Moment hierarchy for a Kitaev–Heisenberg–Γ-type model on the simplex-decorated hyperoctagon lattice, K = (1, 1), J = −0.3, Γ = −0.3

Spins 1/2 with Pauli matrices σ = (X, Y, Z) sit on the infinite hyperoctagon lattice with every site replaced by a fully connected group of sites, one for each of its bonds. Its 3D cell has twelve sites (A1 to A12), and A12(0,0,−1) is A12 shifted by (0,0,−1) cells. Each cell's 18 bonds form two symmetry classes:
class 1, K₁ = 1: x-bonds A1–A9, A2–A5, A6–A7, A8–A10; y-bonds A1–A11, A2–A3, A4–A7, A10–A12; z-bonds A3–A5, A4–A6, A8–A12, A9–A11 (making triangles)
class 2, K₂ = 1: x-bonds A3–A4, A11–A12(0,0,−1); y-bonds A5–A8, A6–A9(0,−1,0); z-bonds A1–A2, A7–A10(1,0,0) (making dimers)
H = Σ K σᵞᵢσᵞⱼ + J Σ σᵢ·σⱼ + Γ Σ (σᵅᵢσᵝⱼ + σᵝᵢσᵅⱼ) counts each bond once, with J = −0.3 and Γ = −0.3. Here γ is the bond's own axis, and α and β are the other two. Bound the ground-state energy per site, e.

Bounds and proved ranges are rounded outwards (lower ends down, upper ends up). Gaps and percentages come from the printed numbers.

Let k₁, k₂ be the means of ⟨σᵞσᵞ⟩ over each class, c₁, c₂ those of ⟨σ·σ⟩ over each class and g₁, g₂ those of ⟨σᵅσᵝ + σᵝσᵅ⟩ over each class. Then e = k₁ + 0.5 k₂ − 0.3 c₁ − 0.15 c₂ − 0.3 g₁ − 0.15 g₂. A symmetry that permutes the bonds' axes permutes X, Y and Z with them, by a rotation that includes time reversal if the permutation is odd. One bond is diagonal in Bell states, with levels −0.1, −1.3, 1.3, 0.1. Term by term, e ≥ −(3/2) × 1.3 = −1.9500.

Any state bounds e from above. These repeat a unit along the given cell vectors, perhaps with commuting or disjoint gates on top, so that interval arithmetic can evaluate them on the infinite lattice.
optimized unit | repeated by | e ≤
24 unentangled spins | (1,1,0) (1,0,1) (0,1,1) | −0.6878
24 spins with 36 commuting gates exp(−iθSᶻSᶻ), one a bond, in local axes | (1,1,0) (1,0,1) (0,1,1) | −0.7926
one 15-site and one 9-site cluster | (1,1,2) (1,0,0) (0,1,0) | −0.7953
one 12-site cluster joined by three 4-site gates | (1,0,0) (0,1,0) (0,0,1) | −0.8432

The matrix ⟨P†Q⟩ over any list of operators is positive semidefinite in every state. A ground state averaged over symmetries keeps its energy, so entries can be equated under translations and 24 point operations, and many vanish or coincide by spin symmetries and time reversal. Optimizing over the remaining entries, or moments, is a semidefinite program, whose dual certificate is verified in interval arithmetic. The list is centred on A1, with 1 included, and reach is the sum of an operator's sites' distances from the centre, in bonds. For example, with A1, A9, A11, A2 as sites 0 to 3, the matrix's real part includes
P \ Q | X₀ | X₁ | X₂ | iZ₀Y₃ | iZ₀Z₁
X₀ | 1 | k₁ | ⟨X₀X₂⟩ | ⟨Y₀Y₃⟩ | ⟨Y₀Z₁⟩
X₁ | k₁ | 1 | ⟨X₀X₂⟩ | 0 | ⟨Z₀Y₁⟩
X₂ | ⟨X₀X₂⟩ | ⟨X₀X₂⟩ | 1 | 0 | 0
iZ₀Y₃ | ⟨Y₀Y₃⟩ | 0 | 0 | 1 | ⟨Z₁Y₃⟩
iZ₀Z₁ | ⟨Y₀Z₁⟩ | ⟨Z₀Y₁⟩ | 0 | ⟨Z₁Y₃⟩ | 1

rung | operators added (how many) | moments | e ≥ | relative gap to −0.8432 | seconds
1 | X, Y, Z to reach 1 (12); H's own bond strings to reach 1 (15) | 19 | −1.0104 | 20% | <0.1
2 | X, Y, Z to reach 3 (42); H's own bond strings to reach 4 (45) | 294 | −0.9855 | 17% | 0.1
3 | other Pauli strings on bonds to reach 3 (32) | 610 | −0.9400 | 11% | 0.3
4 | products of spins two steps apart to reach 2 (54) | 1141 | −0.9248 | 9.7% | 0.8
5 | three-spin products to reach 2 (81) | 1384 | −0.9111 | 8.1% | 2
6 | H's own bond strings to reach 6 (85); three-spin products to reach 4 (243) | 4465 | −0.8993 | 6.7% | 38
Three-spin products live on connected triples.

Starting from rung 5's −0.9111, each group of operators is either dropped or extended by one shell, and the extensions' gains were used to choose rung 6:
operators | e ≥ if dropped | next reach (how many) | moments | e ≥ if extended
X, Y, Z | −0.9296 | 4 (66) | 2329 | −0.9070
H's own bond strings | −0.9176 | 5 (75) | 2119 | −0.9077
other Pauli strings on bonds | −0.9249 | 4 (36) | 1462 | −0.9110
products of spins two steps apart | −0.9186 | 3 (72) | 1753 | −0.9105
three-spin products | −0.9248 | 3 (189) | 1870 | −0.9026
Dropping X, Y, Z costs most, 0.0185 or 27% of that rung's gap. Of the extensions that were run, that of three-spin products gains most, 0.0085 or 13% of that rung's gap.

Rung 6 raises the −1.9500 found by hand to −0.8993, with a separate certificate that isn't printed. So −0.8993 ≤ e ≤ −0.8432, which is 0.1554 to 0.2115 below the unentangled state's −0.6878. Diagonalizing 12 sites with periods (1,0,0) (0,1,0) (0,0,1) gives an uncertified −0.8825. Minimizing and maximizing a mean under rung 5 and e ≤ −0.8432 bounds it too.
symmetry-averaged mean | rung 6, uncertified | best trial state | proved range
k₁ | −0.351 | −0.365 | −0.545 to −0.110
k₂ | −0.688 | −0.593 | −0.933 to −0.329
c₁ | −0.004 | −0.105 | not run
c₂ | 0.744 | 0.849 | not run
g₁ | 0.257 | 0.206 | not run
g₂ | 0.116 | 0.156 | −0.141 to 0.506

At other values of Γ, rung 5 and a state with commuting gates, its repeating unit and angles chosen afresh for each row, give these bounds, beside some of the rung's uncertified means:
Γ | e ≥ | e ≤ | relative gap | g₁ | g₂
−0.9 | −1.3123 | −1.3013 | 0.85% | 1.00 | 0.01
−0.7 | −1.1267 | −1.1064 | 1.8% | 0.79 | 0.08
−0.5 | −0.9924 | −0.9306 | 6.6% | 0.43 | 0.17
−0.1 | −0.8675 | −0.7424 | 17% | 0.09 | 0.06
0.1 | −0.8686 | −0.7684 | 13% | −0.10 | −0.09
0.5 | −1.0633 | −1.0467 | 1.6% | −0.44 | −0.65